Moment hierarchy for a compass–Γ-type model on the bilayer honeycomb lattice, K = (−1, −1, −1), Γ = 0.2

Spins 1/2 with Pauli matrices σ = (X, Y, Z) sit on the infinite bilayer honeycomb lattice. Its 2D cell has four sites (A1, A2, B1, B2), and B2(−1,0) is B2 shifted by (−1,0) cells. Each cell's eight bonds form three symmetry classes:
class 1, K₁ = −1: x-bond A1–B2; z-bond A2–B1 (in a layer, making dimers)
class 2, K₂ = −1: y-bonds A1–B2(−1,0), A1–B2(0,−1), A2–B1(1,0), A2–B1(0,1) (in a layer, making chains)
class 3, K₃ = −1: x-bond A2–B2; z-bond A1–B1 (rungs, making dimers)
H = Σ K σᵞᵢσᵞⱼ + Γ Σ (σᵅᵢσᵝⱼ + σᵝᵢσᵅⱼ) counts each bond once, with Γ = 0.2. Here γ is the bond's own axis, and α and β are the other two. Bound the ground-state energy per site, e.

Bounds and proved ranges are rounded outwards (lower ends down, upper ends up). Gaps and percentages come from the printed numbers.

Let k₁, k₂, k₃ be the means of ⟨σᵞσᵞ⟩ over each class and g₁, g₂, g₃ those of ⟨σᵅσᵝ + σᵝσᵅ⟩ over each class. Then e = −0.5 k₁ − k₂ − 0.5 k₃ + 0.1 g₁ + 0.2 g₂ + 0.1 g₃. A symmetry that permutes the bonds' axes permutes X, Y and Z with them, by a rotation that includes time reversal if the permutation is odd. One bond is diagonal in Bell states, with levels 1, 1, −1.4, −0.6. Term by term, e ≥ −2 × 1.4 = −2.8000.

Any state bounds e from above. These repeat a unit along the given cell vectors, perhaps with commuting or disjoint gates on top, so that interval arithmetic can evaluate them on the infinite lattice.
optimized unit | repeated by | e ≤
16 unentangled spins | (2,2) (1,−1) | −1.0355
four spins with 8 commuting gates exp(−iθSᶻSᶻ), one a bond, in local axes | (1,0) (0,1) | −1.1527
one 12-site cluster | (1,1) (1,−2) | −1.1822
one 12-site cluster joined by three 4-site gates | (1,1) (1,−2) | −1.2316

The matrix ⟨P†Q⟩ over any list of operators is positive semidefinite in every state. A ground state averaged over symmetries keeps its energy, so entries can be equated under translations and 4 point operations, and many vanish or coincide by spin symmetries and time reversal. Optimizing over the remaining entries, or moments, is a semidefinite program, whose dual certificate is verified in interval arithmetic. Lists are centred on A1 and B1, with 1 included, and reach is the sum of an operator's sites' distances from the centre, in bonds. For example, with A1, B2, B2(−1,0), B1 as sites 0 to 3, the matrix's real part includes
P \ Q | X₀ | X₁ | Y₃ | iZ₀Y₂ | iZ₀Z₁
X₀ | 1 | k₁ | ⟨X₀Y₃⟩ | k₂ | ⟨Y₀Z₁⟩
X₁ | k₁ | 1 | ⟨X₁Y₃⟩ | 0 | ⟨Z₀Y₁⟩
Y₃ | ⟨X₀Y₃⟩ | ⟨X₁Y₃⟩ | 1 | 0 | 0
iZ₀Y₂ | k₂ | 0 | 0 | 1 | ⟨Z₁Y₂⟩
iZ₀Z₁ | ⟨Y₀Z₁⟩ | ⟨Z₀Y₁⟩ | 0 | ⟨Z₁Y₂⟩ | 1

rung | operators added (how many at each centre) | moments | e ≥ | relative gap to −1.2316 | seconds
1 | X, Y, Z to reach 1 (15+15); H's own bond strings to reach 1 (12+12) | 29 | −1.4885 | 21% | <0.1
2 | X, Y, Z to reach 2 (42+42) | 97 | −1.4885 | 21% | <0.1
3 | other Pauli strings on bonds to reach 1 (24+24) | 97 | −1.3974 | 13% | <0.1
4 | products of spins two steps apart to reach 2 (135+135) | 1020 | −1.3746 | 12% | 0.8
5 | three-spin products to reach 2 (162+162) | 1020 | −1.3672 | 11% | 0.7
6 | X, Y, Z to reach 4 (150+150); other Pauli strings on bonds to reach 3 (96+96) | 6597 | −1.3232 | 7.4% | 50
Three-spin products live on connected triples.

Starting from rung 5's −1.3672, each group of operators is either dropped or extended by one shell, and the extensions' gains were used to choose rung 6:
operators | e ≥ if dropped | next reach (how many) | moments | e ≥ if extended
X, Y, Z | −1.3672 | 3 (87+87) | 3047 | −1.3436
H's own bond strings | −1.3672 | 3 (48+48) | 2166 | −1.3618
other Pauli strings on bonds | −1.3672 | 3 (96+96) | 2504 | −1.3410
products of spins two steps apart | −1.3913 | not run | – | –
three-spin products | −1.3746 | not run | – | –
Dropping products of spins two steps apart costs most, 0.0241 or 18% of that rung's gap. Of the extensions that were run, that of other Pauli strings on bonds gains most, 0.0262 or 19% of that rung's gap. Adding other Pauli strings on bonds gained 0.0911 at first, but none of that is lost by dropping them now.

Rung 6 raises the −2.8000 found by hand to −1.3232, with a separate certificate that isn't printed. So −1.3232 ≤ e ≤ −1.2316, which is 0.1961 to 0.2877 below the unentangled state's −1.0355. Diagonalizing 16 sites with periods (2,0) (1,−2) gives an uncertified −1.2421. Minimizing and maximizing a mean under rung 5 and e ≤ −1.2316 bounds it too.
symmetry-averaged mean | rung 6, uncertified | best trial state | proved range
k₁ | 0.451 | 0.400 | 0.033 to 0.802
k₂ | 0.591 | 0.581 | 0.242 to 0.920
k₃ | 0.476 | 0.431 | not run
g₁ | −0.760 | −0.706 | not run
g₂ | −0.724 | −0.652 | not run
g₃ | −0.473 | −0.333 | −1.337 to 0.527

At other values of Γ, rung 5 and a state with commuting gates, its repeating unit and angles chosen afresh for each row, give these bounds, beside some of the rung's uncertified means:
Γ | e ≥ | e ≤ | relative gap | g₁ | g₂ | g₃
−0.4 | −1.7548 | −1.5006 | 17% | 0.92 | 0.89 | 0.94
−0.2 | −1.4055 | −1.1975 | 17% | 0.85 | 0.78 | 0.85
0 | −1.1802 | −1.1215 | 5.2% | 0.00 | 0.00 | 0.00
0.4 | −1.6762 | −1.4046 | 19% | −0.94 | −0.91 | −0.51
0.6 | −2.0126 | −1.6897 | 19% | −0.97 | −0.95 | −0.55
1 | −2.7133 | −2.2721 | 19% | −1.00 | −0.97 | −0.61